Testing the largest local energy for a quadratic-plus-sextic potential in three dimensions

A particle in three dimensions has H = −∇² + V with V = r⁶/4 + 2r² (ħ²/2m = 1). E₀ is its lowest energy with angular momentum ℓ = 1. Writing ψ = rYf(r), with Y a spherical harmonic, makes f a radial function in 5 dimensions, with ∇²f = f″ + 4f′/r and weight r⁴. Let φ > 0 stand for f and have −φ′/φ = W, where W = 3r/2 − 3r³. Prove or refute the claim E₀ ≤ sup Hφ/φ.

Bounds are rounded outwards (lower ones down, upper ones up). Gaps and percentages come from the rounded numbers as printed.

The local energy is U = Hφ/φ = V + div W − W², where div W = W′ + 4W/r. Here
  div W = 15/2 − 21r² and W² = 9r⁶ − 9r⁴ + 9r²/4
  U = −35r⁶/4 + 9r⁴ − 85r²/4 + 15/2
  15/2 − U = 35r⁶/4 − 9r⁴ + 85r²/4 = (35/4)r²(r² − 18/35)² + 2651r²/140 ≥ 0
so sup U ≤ 15/2 = 7.5. That would bound E₀ if φ were a trial state, but it is not normalizable.

The other half of Barta's inequality, E₀ ≥ inf U, holds for any other W too, and needs no decay. With W = ar, U = r⁶/4 + (2 − a²)r² + 5a, and inf U is largest near a = 1.84. For W = 2r,
  div W = 10 and W² = 4r²
  U = r⁶/4 − 2r² + 10
  U − 31/4 = r⁶/4 − 2r² + 9/4 = (1/4)r²(r² − 2)² + (r² − 3/2)² ≥ 0
so E₀ ≥ 31/4 = 7.75. That exceeds 15/2, so the claim is false.

Upper bound. The state f = e^(−ar²/2) has ⟨rⁿ⁺²⟩/⟨rⁿ⟩ = (n + 5)/(2a), and kinetic energy 5a/2. So ⟨H⟩ = 5a/2 + 315/(32a³) + 5/a, which has a minimum near a = 2.14, and a = 2 gives E₀ ≤ 5 + 315/256 + 5/2 = 2235/256 < 8.74.

So 7.75 ≤ E₀ ≤ 8.74, a gap of 11% of the height above the bottom of the well. Numerically (uncertified) E₀ ≈ 8.609. On the same scale the lower bound misses it by 10%, and the upper by 1.5%.